Hydrogen in a hard sphere with an electric field and a magnetic field

In atomic units and without spin, H = ½(p + A)² − 1/r + 0.08z, with A = 0.1(−y, x, 0), in the continuum ball r < 6, with ψ = 0 at its wall. Enclose E, the lowest level with L_z = −2. Levels are counted within that sector.

Bounds are rounded outwards (lower ones and floors down, upper ones up). Gaps come from the printed numbers.

Split off U = 0.08z + 0.005(x² + y²), which is at least −0.48 in the ball. The rest, including 0.1L_z, separates, and local energies bound its first levels:
level | orbital | at least | with U = −0.48
1 | 3d | −0.0197 | −0.4997
2 | 4f | 0.2215 | −0.2585
3 | 5g | 0.4875 | 0.0075
4 | 4d | 0.6020 | 0.1220
5 | 6h | 0.7829 | 0.3029

Try f = r²(6 − r)Y(2, −2), where Y(ℓ, m) are normalized spherical harmonics with Condon–Shortley signs.
  zY(2, −2) = r[(√7/7)Y(3, −2)], and ⟨r⟩ = 21/5.
  (x² + y²)Y(2, −2) = r²[(6/7)Y(2, −2) − (2√3/21)Y(4, −2)], and ⟨r²⟩ = 1008/55.
With ⟨½p²⟩ = 1/2 and ⟨1/r⟩ = 1/4, ⟨H⟩ ≈ 0.5 − 0.25 − 0.2 + 0.078545, so E ≤ 0.1286, and the variance is 0.1534. Temple's bound E ≥ ⟨H⟩ − variance/(ρ − ⟨H⟩) needs a floor ρ under level 2 but above ⟨H⟩, and −0.2585 is too low.

To raise it, replace U by sU − 0.48(1 − s), so that every level rises with s. A floor ρ for one level then stays valid at larger s. There, each negative root of (H − ρ)v = μ(H − ρ)²v in a basis gives a floor ρ + 1/μ for one of the levels below (Lehmann). With 105 polynomials, and each s chosen beforehand from their Ritz values:
s | floor used | new floors, from level 1 | seconds, given the matrices
0.3 | 0.3029 for level 5 | −0.3423, −0.1004, 0.1668, 0.2813 | 0.005
0.5 | 0.2813 for level 4 | −0.2431, 0.0021, 0.2717 | 0.005
1 | 0.2717 for level 3 | −0.0142, 0.2486 | 0.005
With ρ = 0.2486 as the floor for level 2, the single function f gives about 0.12855 − 0.1534/0.1201, so E ≥ −1.2. Four orthogonal functions, each normalized, do better:
function | row of H | row of H² | coefficient
r²(6 − r)Y(2, −2) | 0.1285, 0.2697, 0.1294, 0 | 0.16992, 0.58154, 0.07986, 0.08860 | 30
r²(6 − r)(r − 21/5)Y(2, −2) | 0.2697, 0.9027, 0.0468, 0.1125 | 0.58154, 2.29164, 0.14169, 0.32729 | −7
r³(6 − r)Y(3, −2) | 0.1294, 0.0468, 0.4040, 0.3820 | 0.07986, 0.14169, 0.53862, 1.49221 | −8
r³(6 − r)(r − 9/2)Y(3, −2) | 0, 0.1125, 0.3820, 1.4549 | 0.08860, 0.32729, 1.49221, 5.50038 | 2
That mixture has ⟨H⟩ ≈ 6.0395/1017 ≈ 0.0059, ⟨H²⟩ ≈ 8.6984/1017 ≈ 0.00855 and variance 0.00852, so −0.030 ≤ E ≤ 0.006.

Lehmann's lower bound is Temple's for the best mixture. Here it and Ritz's upper bound use polynomials in r, x, y and z that vanish at the wall, and Δ ≈ 0.263 is the distance to level 2.
degree | functions | Lehmann from 0.2486 | Ritz | gap/Δ | seconds, given the matrices
3 | 1 | −1.2 | 0.2 | 5.3 | 0.004
4 | 3 | −0.043 | 0.013 | 0.21 | 0.004
5 | 6 | −0.0155 | −0.0099 | 0.021 | 0.004
6 | 10 | −0.01433 | −0.01368 | 0.0025 | 0.004
7 | 15 | −0.014157 | −0.014102 | 2.1e-4 | 0.004
9 | 28 | −0.01413917 | −0.01413889 | 1.1e-6 | 0.005
11 | 45 | −0.0141390101 | −0.0141390043 | 2.2e-8 | 0.005
The first floor, −0.2585, is below E itself.

The best function has ⟨z⟩ ≈ −1.31 (f has 0) and ⟨x² + y²⟩ ≈ 11.3 (f has 15.7), and its largest weights are 0.80176 on Y(2, −2), 0.17748 on Y(3, −2), 0.01938 on Y(4, −2), 0.00131 on Y(5, −2) and 6.2e-5 on Y(6, −2) (uncertified).

Scaling the applied fields:
factor | steps in s | level 2's floor before | after | lower | upper
0.1 | 1 | 0.3535 | 0.4017 | 0.160412 | 0.160413
0.3 | 1 | 0.2175 | 0.3640 | 0.120973 | 0.120974
0.7 | 2 | −0.0545 | 0.2782 | 0.043438 | 0.043440
1 | 3 | −0.2585 | 0.2486 | −0.014140 | −0.014139
1.3 | 4 | −0.4625 | 0.2060 | −0.071914 | −0.071913